Bosons with three-body repulsion on the square lattice at filling 2

Each site of the infinite square lattice holds any number of bosons, n = b†b. A site has 4 neighbours.
H = −Σ_⟨ij⟩ K_ij + Σ u_i, with K_ij = b_i†b_j + h.c. and u = 2n(n − 1) + 4n(n − 1)(n − 2).
Bound e, the lowest energy per site at mean density ⟨n⟩ = 2.

Bounds and percentage ranges are rounded outwards (lower ends down, upper ends up). Gaps and other percentages come from the printed numbers.

Anderson's bound writes H as a sum of overlapping cluster Hamiltonians h, each at least its lowest level. A chemical potential handles the density: replacing u by v = u − 7.4n shifts e by −14.8. Each h conserves N = Σ n, so small N can be diagonalized (levels at or near the minimum are rounded down, to certified floors). For the tail of large N, h is bounded by a sum of one-site floors, since ±K_ij ≤ n_i + n_j.
A bond has h = −K₁₂ + ¼(v₁ + v₂). On |2, 2⟩, |3, 1⟩, |4, 0⟩ (symmetrized) it is [−5.4, −2√3, 0; −2√3, 1.6, −2; 0, −2, 22.6]. For N = 0…4 the lowest levels are 0, −2.85, −5.262, −6.842, −6.8444. For whole n the floor is n³ − 2.5n² − 1.35n ≥ 5n − 14.7 on each end, so h ≥ 5N − 29.4, which is at least −4.4 from N = 5 on. So e ≥ 14.8 + 2 × (−6.8444) ≥ 1.111.

For the star of bonds around a site, let h be 0.69u − 11n at the centre, plus the mean of 0.31u − 2.95n − 2K over its 4 neighbours. For N = 0…14 the lowest levels are 0, −11.097, −19.501, −20.707, −21.815, −22.818, −23.703, −24.45, −25.021, −25.36, −25.3713, −24.46, −23.042, −21.162, −18.733. For whole n the floor is 2.76n³ − 6.9n² − 8.86n ≥ 5n − 33.24 on the centre and 0.31n³ − 0.775n² − 0.7725n ≥ 5n − 15.9225 on each of 4 tips, so h ≥ 5N − 96.93, which is at least −21.93 from N = 15 on. The stars add up to H with u replaced by u − 13.95n, so e ≥ 27.9 − 25.3713 ≥ 2.528.

Trial states bound e from above. The best Gutzwiller product of one-site states that was found has probabilities P(0), P(1), … ≈ 0.001, 0.082, 0.833, 0.083, 0.001, <0.001, … with |⟨b⟩| = 0.85. From its unrounded amplitudes, on-site energy 6.392 and hopping −2.881 give e ≤ 3.511. Products of clusters of 2 sites, holding 1/4 of the bonds, give 3.421. Those of 4 sites, holding 1/2 of the bonds, give 3.317. A pair gas starts from n = 2 everywhere, with energy 4. Exciting a bond to (|3, 1⟩ + |1, 3⟩)/√2 costs Δ = 28, with matrix element τ = 2√3. Let ψ be the square root of a distribution that excites disjoint bonds with weight y² each, y = 0.11. As ψ ≥ 0 and no off-diagonal element of H is positive, other hops can be dropped, and a bond that is excited with probability w adds at most w(Δ − 2τ/y). The monomer–dimer recursion gives w ≥ 0.011167. With 2 bonds per site that adds at most −0.7813, so e ≤ 3.219.

In the table, a cluster's bonds first have equal weights within a class, each with its share of its ends. Then each u, n and bond gets its own weight. The chemical potential is optimized for every entry. Sectors up to the listed N are certified one by one, on symmetric states, which hold the lowest level by Perron–Frobenius. A double star is a bond and every bond that touches it. Gaps from the reweighted bounds to 3.219 are relative to T = 1.41, the size of the retained hopping energy in the pair gas.
clusters | sites | N ≤ | states in the largest sector | e ≥ (equal) | e ≥ (reweighted) | gap | seconds
bonds | 2 | 24 | 13 | 1.111 | 1.111 | 150% | 0.05
4-rings | 4 | 12 | 72 | 2.153 | 2.153 | 76% | 0.05
stars | 5 | 14 | 241 | 2.422 | 2.528 | 49% | 0.2
two 4-rings on one bond | 6 | 17 | 6666 | 2.415 | 2.523 | 49% | 3
double stars | 8 | 27 | 138244 | 2.551 | 2.715 | 36% | 400

Once averaged over the lattice's symmetries, a state has the same ⟨n⟩, ⟨u⟩ and ⟨K⟩ throughout each class, and reweighting exploits that. The optimum of the equally weighted double stars has these uncertified averages:
part | averages | its best share of the class's u or K
α: 2 sites of degree 4 | ⟨n⟩ = 2.00, ⟨u⟩ = 6.09 | 0.78
β: 6 sites of degree 1 | ⟨n⟩ = 2.00, ⟨u⟩ = 5.21 | 0.22
1 bond α–α | ⟨K⟩ = 1.18 | 0.29
6 bonds α–β | ⟨K⟩ = 1.65 | 0.71
After reweighting, ⟨u⟩ = 5.86 on sites and ⟨K⟩ = 1.57 on bonds. Leaving the weights of n, of u or of the bonds unoptimized gives 2.646, 2.584 or 2.631. With all weights free, also making equivalent sites agree on every P(n) up to n = 5 adds nothing visible. At the reweighted optimum (2.715) the 8-site cluster has N = 16. Thus 2.715 ≤ e ≤ 3.219, and the Gutzwiller bound is too high by 20% to 57% of T.

With the hopping scaled by s, using reweighted stars:
s | e ≥ | Gutzwiller e ≤ | its largest |⟨b⟩|
1/4 | 3.938 | 4.000 | 0
1/2 | 3.713 | 4.000 | 0
3/4 | 3.258 | 3.987 | 0.40
5/4 | 1.542 | 2.636 | 1.00
3/2 | 0.359 | 1.544 | 1.08
2 | −2.376 | −1.011 | 1.17
As e is concave in s, the true hopping energy at s = 1 is at least (−2.376 − 3.219)/1 = −5.595 and at most (3.219 − 3.713)/0.5 = −0.988.